Cluster expansion of a lattice gas on the NbO net: how to share the energy among clusters

The infinite NbO net consists of the integer points (x, y, z) with one or two odd coordinates, with metric R² = x² + y² + z². Each site has an occupation n = 0 or 1, and H = Σ V nᵢnⱼ + Σ W nᵢnⱼnₖ + Σ Y nᵢnⱼnₖnₗ − Σ μ nᵢ, counting each pair once, with couplings labelled by symmetry class. W acts on every image of the right triangle (1,0,0), (0,1,0), (1,1,0) (4 per site). Y acts on every image of the tetrahedron (1,0,0), (0,1,0), (1,1,0), (1,0,1) (8 per site).

class | R² | example | pairs per site
1 | 1 | (1,0,0) to (1,1,0) | 2
2 | 2 | (1,0,0) to (0,1,0) | 4
3 | 3 | (1,1,0) to (0,0,1) | 4

Bound the ground-state energy per site, E₀, for (V₁, V₂, V₃, W, Y, μ) = (4, 3, 1, 1, −1, 17), (5, 1, 2, −2, 1, 43) and (4, 3, 2, 1, 1, 14).

Lower bounds given as decimals are rounded down. Gaps come from the printed bounds.

With spatial averages θ = ⟨n⟩, P = ⟨nᵢnⱼ⟩, T = ⟨nᵢnⱼnₖ⟩ and U = ⟨nᵢnⱼnₖnₗ⟩, the energy per site is E = 2V₁P₁ + 4V₂P₂ + 4V₃P₃ + 4WT + 8YU − μθ. If a cluster's energy ε averages to E over its symmetry images, then E₀ ≥ min ε. Equal shares divide each coefficient by the number of such terms in the cluster. Optimized shares, from a linear program, move weight between terms that are congruent under the lattice's symmetries. Consistent marginals also allow differences of congruent products that are not in H, which average to zero too. Every bound is checked exactly on all states. The clusters need not be nested, and a site's letter also stands for its value.

sites | cluster | terms in θ, P₁, P₂, P₃, T, U | states up to symmetry
6 | a (1,0,0), b (0,1,0), c (1,1,0), d (0,0,1), e (1,0,1), f (0,1,1) | 6, 6, 6, 3, 6, 6 | 13
9 | a (0,0,−1), b (1,0,−1), c (0,−1,0), d (1,−1,0), e (1,0,0), f (0,1,0), g (1,1,0), k (0,0,1), l (1,0,1) | 9, 8, 12, 8, 8, 8 | 110
10 | a (0,0,−1), b (1,0,−1), c (0,−1,0), d (1,−1,0), e (−1,0,0), f (1,0,0), g (0,1,0), k (1,1,0), l (0,0,1), m (1,0,1) | 10, 8, 16, 8, 8, 8 | 220
13 | a (1,0,0), b (0,1,0), c (1,1,0), d (2,1,0), e (1,2,0), f (0,0,1), g (1,0,1), k (2,0,1), l (0,1,1), m (2,1,1), o (0,2,1), p (1,2,1), r (2,2,1) | 13, 16, 20, 12, 20, 24 | 1236

The 6-site cluster can be checked by hand. The table below lists its states up to symmetry, with their sums of the terms in θ, P₁, P₂, P₃, T, U, and their energies.
For (4, 3, 1, 1, −1, 17), equal shares for (θ, P₁, P₂, P₃, T, U) are (−17/6, 4/3, 2, 4/3, 2/3, −4/3), which gives ε₁ ≥ −13/3.
For (5, 1, 2, −2, 1, 43), equal shares are (−43/6, 5/3, 2/3, 8/3, −4/3, 4/3), which gives ε₂ ≥ −45/2.
For (4, 3, 2, 1, 1, 14), equal shares are (−7/3, 4/3, 2, 8/3, 2/3, 4/3), which gives ε₃ ≥ −10/3.

abcdef | sums of its terms | 6ε₁ | 6ε₂ | 3ε₃
000000 | 0, 0, 0, 0, 0, 0 | 0 | 0 | 0
000001 | 1, 0, 0, 0, 0, 0 | −17 | −43 | −7
000011 | 2, 0, 1, 0, 0, 0 | −22 | −82 | −8
000101 | 2, 1, 0, 0, 0, 0 | −26 | −76 | −10
000111 | 3, 2, 1, 0, 1, 0 | −19 | −113 | −5
001011 | 3, 0, 3, 0, 0, 0 | −15 | −117 | −3
001100 | 2, 0, 0, 1, 0, 0 | −26 | −70 | −6
001101 | 3, 1, 1, 1, 0, 0 | −23 | −99 | −3
001111 | 4, 2, 3, 1, 1, 0 | −4 | −132 | 8
010111 | 4, 3, 2, 1, 2, 1 | −12 | −126 | 12
011110 | 4, 2, 2, 2, 0, 0 | −12 | −112 | 8
011111 | 5, 4, 4, 2, 3, 2 | 7 | −135 | 35
111111 | 6, 6, 6, 3, 6, 6 | 18 | −126 | 78

For (4, 3, 1, 1, −1, 17), take particles only where x + y ≡ 0 mod 2 (3-site cell, space group I4/mmm). Its moments (θ, P₁, P₂, P₃, T, U) are (1/3, 0, 0, 1/3, 0, 0), so E₀ ≤ −13/3. The table gives a lowest state of each cluster under equal shares, and its lower bounds. Gaps, in brackets, are relative to the ordering energy (a uniformly random configuration’s energy minus this one’s), −5/2 + 13/3 = 11/6. An entry “same” repeats the bound to its left.

sites | lowest state | equal | optimized | marginals
6 | 000101 | −13/3 | same | same
9 | 001101100 | −50/9 (67%) | −53/12 (4.5%) | −22/5 (3.6%)
10 | 0101100101 | −11/2 (64%) | −53/12 (4.5%) | −22/5 (3.6%)
13 | 0000010111101 | −76/13 (83%) | −13/3 | same

So E₀ = −13/3. On 9 sites equal shares pick 001101100, which, averaged over the cluster's symmetries, gives ⟨e⟩ = 0 but ⟨b⟩ = 1/2, although these are congruent. On 9 sites optimized shares still allow 000110100 (1/4), 001011000 (1/6), 001101100 (1/12), 001101101 (1/6), 011001001 (1/4) and 101001010 (1/12), which give ⟨abc⟩ = 0 but ⟨abd⟩ = 1/24.

For (5, 1, 2, −2, 1, 43), take vacancies only at (0,1,0), with periods (2,0,0), (0,2,0), (0,0,2) (6-site cell, space group P4/mmm). Its moments are (5/6, 2/3, 2/3, 2/3, 1/2, 1/3), so E₀ ≤ −45/2. Gaps, in brackets, are relative to the ordering energy, −33/2 + 45/2 = 6. Consistent marginals gain nothing over optimized shares on these clusters.

sites | lowest state | equal | optimized
6 | 011111 | −45/2 | same
9 | 101111110 | −214/9 (21%) | −114/5 (5.0%)
10 | 1011111110 | −122/5 (32%) | −114/5 (5.0%)
13 | 1101110111101 | −25.861 (56%) | −45/2

So E₀ = −45/2. On 9 sites equal shares pick 101111110, which gives ⟨ae⟩ = 1 but ⟨bd⟩ = 0.

For (4, 3, 2, 1, 1, 14), take particles only at (0,0,1), (0,1,1), with periods (2,0,0), (0,2,0), (0,0,2) (6-site cell, space group P4₂/mmc). Its moments are (1/3, 1/6, 0, 0, 0, 0), so E₀ ≤ −10/3. Gaps, in brackets, are relative to the ordering energy, 1 + 10/3 = 13/3. Consistent marginals gain nothing over optimized shares on these clusters.

sites | lowest state | equal | optimized
6 | 000101 | −10/3 | same
9 | 001101100 | −38/9 (21%) | −10/3
10 | 0001100100 | −21/5 (20%) | −10/3
13 | 0000010111101 | −58/13 (26%) | −10/3

So E₀ = −10/3. On 9 sites equal shares pick 001101100, which gives ⟨be⟩ = 0 but ⟨ab⟩ = 1/2.

The linear programs for the two largest clusters took 0.1 s on 10 sites and 0.8 s on 13 sites.